Positive kernels for the spin-½ chain with XX couplings 2/(r² + 1)

Each site n ∈ ℤ has a spin Sₙ of length ½ (ħ = 1), and

H = Σₙ Σᵣ J(r) (SˣₙSˣₙ₊ᵣ + SʸₙSʸₙ₊ᵣ),

with J(r) = 2/(r² + 1) for every r ≥ 1. Bound the ground-state energy per site, e, with no cut-off on the range.

Bounds are rounded outwards (lower ones down, upper ones up), and each term of a lower bound, such as the self-energy, is rounded down. Gaps and percentages come from the printed numbers.

For a block of ℓ adjacent spins with total spin T, let Q(ℓ) = (Tˣ)² + (Tʸ)² ≥ 0. Summed over positions, it holds each pair at distance r < ℓ with weight 2(ℓ − r), and each [(Sˣₙ)² + (Sʸₙ)²] with weight ℓ. Since J = 1, 2/5, 1/5, 2/17, 1/13, 2/37, … is convex, the numbers a(ℓ) = [J(ℓ − 1) − 2J(ℓ) + J(ℓ + 1)]/2 are positive: a(4) = 23/1105, a(5) = 73/8177, a(6) ≈ 0.00441, a(7) ≈ 0.00241, …. Per site, the sum of a(ℓ)Q(ℓ) over ℓ ≥ 4 is ½G(0) [(Sˣₙ)² + (Sʸₙ)²] + Σᵣ G(r) [SˣₙSˣₙ₊ᵣ + SʸₙSʸₙ₊ᵣ], where G equals J for r ≥ 3 and continues inwards along a straight line, G(2) = 24/85, G(1) = 31/85 and G(0) = 38/85. G is called a positive kernel because this operator is nonnegative. Odd blocks have half-integer spin and Q ≥ 1/2, so it is even at least (1/2)[a(5) + a(7) + …] ≥ 0.0066.

Taking that operator out of H leaves J − G = 54/85 at r = 1 and 2/17 at r = 2, and the self-energy −(19/85) [(Sˣₙ)² + (Sʸₙ)²] = −19/170. Apart from that constant, this is the sum of the translates of

K = (27/85) (Sˣ₁Sˣ₂ + Sʸ₁Sʸ₂ + Sˣ₂Sˣ₃ + Sʸ₂Sʸ₃) + (2/17) (Sˣ₁Sˣ₃ + Sʸ₁Sʸ₃),

and so at least K's lowest level per site. The sectors of K begin at (5 − √1483)/170 ≈ −0.19712 for total Sᶻ = ±½ (3 states) and 0 for ±3/2 (1). So e ≥ −0.1972 − 0.1118 + 0.0066 = −0.3024.

A matrix-product state of bond dimension 24, with blocks of over 49 spins bounded piecewise by Cauchy–Schwarz, gives e ≤ −0.2680. It has ⟨Q(4)⟩ = 0.49, ⟨Q(5)⟩ = 0.61, ⟨Q(6)⟩ = 0.57, ⟨Q(7)⟩ = 0.66 and ⟨Q(12)⟩ = 0.74. Its Σ a(ℓ)[⟨Q(ℓ)⟩ − min Q(ℓ)] over 4 ≤ ℓ ≤ 49 is 0.0165, which is 48% of the gap from −0.2680 down to −0.3024.

Using only blocks with ℓ ≥ 6 gives G(0), …, G(4) ≈ 0.1913, 0.1684, 0.1455, 0.1227, 0.09979, so J − G ≈ 0.8316, 0.2545, 0.0773, 0.0179. Sharing each remaining term unevenly among its copies on five spins gives

K = 0.15 (Sˣ₁Sˣ₂ + Sʸ₁Sʸ₂) + 0.2658 (Sˣ₂Sˣ₃ + Sʸ₂Sʸ₃) + 0.2658 (Sˣ₃Sˣ₄ + Sʸ₃Sʸ₄) + 0.15 (Sˣ₄Sˣ₅ + Sʸ₄Sʸ₅) + 0.1 (Sˣ₁Sˣ₃ + Sʸ₁Sʸ₃) + 0.0545 (Sˣ₂Sˣ₄ + Sʸ₂Sʸ₄) + 0.1 (Sˣ₃Sˣ₅ + Sʸ₃Sʸ₅) + 0.03865 (Sˣ₁Sˣ₄ + Sʸ₁Sʸ₄) + 0.03865 (Sˣ₂Sˣ₅ + Sʸ₂Sʸ₅) + 0.0179 (Sˣ₁Sˣ₅ + Sʸ₁Sʸ₅).

The sectors of K begin at −0.2391 for total Sᶻ = ±½, −0.176 for ±3/2 and 0 for ±5/2. So e ≥ −0.2391 − 0.0479 (self-energy) + 0.0021 (odd blocks) − 0.0001 (rounding of the couplings) = −0.285.

Below, couplings that fit in a cluster are bounded by minimizing over density matrices with equal left and right marginals. The longer ones are each set to their least value, −0.5 J(r), or absorbed in a kernel that equals J at those distances. It is the straight line, or an optimized one that may hold any squares of weighted sums of 25 adjacent spins and reweight the odd blocks. A gap is the distance to −0.2680 as a fraction of |e| ≈ 0.2680.

spins | ΣJ beyond the cluster | bond by bond | gap | straight line | gap | optimized | gap | its time
3 | 0.75 | −0.645 | 141% | −0.3023 | 13% | −0.301 | 12% | 0.1 s
4 | 0.55 | −0.613 | 129% | −0.302 | 13% | −0.300 | 12% | 0.2 s
5 | 0.44 | −0.492 | 84% | −0.285 | 6.3% | −0.284 | 6.0% | 0.2 s
6 | 0.36 | −0.478 | 78% | −0.284 | 6.0% | −0.284 | 6.0% | 0.3 s
7 | 0.30 | −0.425 | 59% | −0.2775 | 3.5% | −0.2770 | 3.4% | 0.5 s
8 | 0.26 | −0.418 | 56% | −0.2773 | 3.5% | −0.2769 | 3.3% | 3 s

Altogether −0.2769 ≤ e ≤ −0.2680. The lower bound comes from the table's optimized entry for eight spins, by a separate certificate that is not printed. On eight spins the optimized kernel leaves a gap of 0.0089, 17 times smaller than the 0.1500 from bounding far bonds one by one. The kernels there, and the uncertified means of SˣₙSˣₙ₊ᵣ + SʸₙSʸₙ₊ᵣ, are:

r | J | straight-line G | optimized G | mean with the optimized G | in the trial state
0 | – | 0.082 | 0.082 | – | –
1 | 1.0 | 0.075 | 0.076 | −0.319 | −0.310
2 | 0.40 | 0.069 | 0.071 | 0.160 | 0.146
3 | 0.20 | 0.063 | 0.065 | −0.147 | −0.118
4 | 0.12 | 0.056 | 0.059 | 0.127 | 0.090
5 | 0.077 | 0.050 | 0.052 | −0.147 | −0.079
6 | 0.054 | 0.044 | 0.045 | 0.160 | 0.067
7 | 0.040 | 0.037 | 0.038 | −0.319 | −0.061